Barta bounds for the 1sσ level of NHe⁸⁺ at R = 0.2

An electron in ℝ³ has H = −½Δ − 7/r_A − 2/r_B in atomic units, with A and B fixed 0.2 apart. With ξ = (r_A+r_B)/0.2 and η = (r_B−r_A)/0.2, 1sσ is f(ξ)g(η), where f has no node and g has no node. We enclose its energy E without any integral.

Bounds are rounded outwards (lower ones down, upper ones up). Gaps come from the printed bounds.

The atomic ψ = exp(−7r_A) has Hψ/ψ = −49/2 − 2/r_B, which has no floor. With both cusps, exp(−7r_A − 2r_B) has Hψ/ψ = −53/2 − 14cos θ, where AB subtends θ at the electron, so −81/2 ≤ E ≤ −25/2.

For E = −50p², 2r_Ar_B(H−E) acts on fg as the sum of
X = −(ξ²−1)∂² − 2ξ∂ + p²(ξ²−1) − 1.8ξ and Y = −(1−η²)∂² + 2η∂ + p²(1−η²) − η.
X's lowest eigenvalue α and Y's lowest β grow with p and cancel at 1sσ, so α + β ≥ 0 at some p proves E ≥ −50p². By Barta's inequality they lie within the ranges of Xf/f and Yg/g for positive trial functions.

From below, take p = 0.83, t = (ξ−1)/(ξ+1) in [0,1), and f = (ξ+1)^(0.09) e^(−0.83ξ). Then Xf/f has the term (1.66×1.09 − 1.8)ξ ≥ 0.0094, and the rest is −0.239 − 0.008t, which runs from −0.239 at t = 0 to −0.248 at 1. Adding the ξ term's 0.0094, α ≥ −0.24.
Put g = exp(∫v dη) with v = 0.51 + 0.13η. Then Yg/g = 0.689 − η − 0.689η² − (1−η²)(0.390 + 0.133η + 0.017η²) + 2η(0.51 + 0.13η)
= 0.299 − 0.113η − 0.056η² + 0.133η³ + 0.017η⁴,
whose turning and end values are 0.240 at η = −1, 0.327 at −0.42, 0.242 at 0.65 and 0.280 at 1. So β ≥ 0.24, α + β ≥ 0, and E ≥ −50(0.83)² ≥ −34.45. Here and below, coefficients are shown rounded, but each step and value uses the exact ones.

From above, take p = 0.81, and f = (ξ+1)^(0.11) e^(−0.81ξ). Then Xf/f has the term (1.62×1.11 − 1.8)ξ ≤ −0.0018, and the rest is −0.288 − 0.012t, which runs from −0.288 at t = 0 to −0.300 at 1. Adding the ξ term's −0.0018, α ≤ −0.29.
Put g = exp(∫v dη) with v = 0.55 + 0.08η. Then Yg/g = 0.656 − η − 0.656η² − (1−η²)(0.383 + 0.088η + 0.006η²) + 2η(0.55 + 0.08η)
= 0.274 + 0.012η − 0.12η² + 0.088η³ + 0.006η⁴,
whose turning and end values are 0.060 at η = −1, 0.274 at 0.05, 0.254 at 0.79 and 0.260 at 1. So β ≤ 0.28, α + β ≤ −0.01, and E ≤ −50(0.81)² ≤ −32.80.

At p = 0.83, β's floor 0.24 becomes −0.74 without the coefficient 0.51 and −0.02 without the coefficient 0.13. Without (ξ+1)^(0.09), Xf/f would fall like −0.14ξ and give no bound.

Tuning p and the polynomials in the two exponents, of the listed degrees in t and η, gives these bounds on E. It starts from a fit to the finite-difference results below. The slack is how far the floors lie under α and β at the true p.
degrees | lower | upper | gap/(−E) | slack under α, β | time
0, 0 | −83.9 | −19.2 | 193% | 0.008, 1 | 2 ms
0, 1 | −40.6 | −32.2 | 25% | 0.008, 0.3 | 20 ms
1, 2 | −34.14 | −33.24 | 2.7% | 0.0003, 0.03 | 60 ms
1, 3 | −33.639 | −33.559 | 0.24% | 0.0003, 0.002 | 40 ms
2, 4 | −33.5927 | −33.5873 | 0.016% | 9×10⁻⁶, 0.0001 | 50 ms
3, 6 | −33.59054 | −33.59029 | 0.00074% | <10⁻⁶, 6×10⁻⁶ | 60 ms
4, 8 | −33.5904172 | −33.5904105 | 2.0×10⁻⁵% | <10⁻⁶, <10⁻⁶ | 90 ms

Finite differences, uncertified, give E ≈ −33.5904 and α = −β ≈ −0.2608. At degree 2, the best Yg/g touches its floor at −1.00 (weight 0.17) and 0.59 (weight 0.83), the weights being the Lagrange multipliers of the search for the highest floor. As a distribution these have ⟨η⟩ = 0.32 and ⟨η²⟩ = 0.46, against the true 0.34 and 0.39.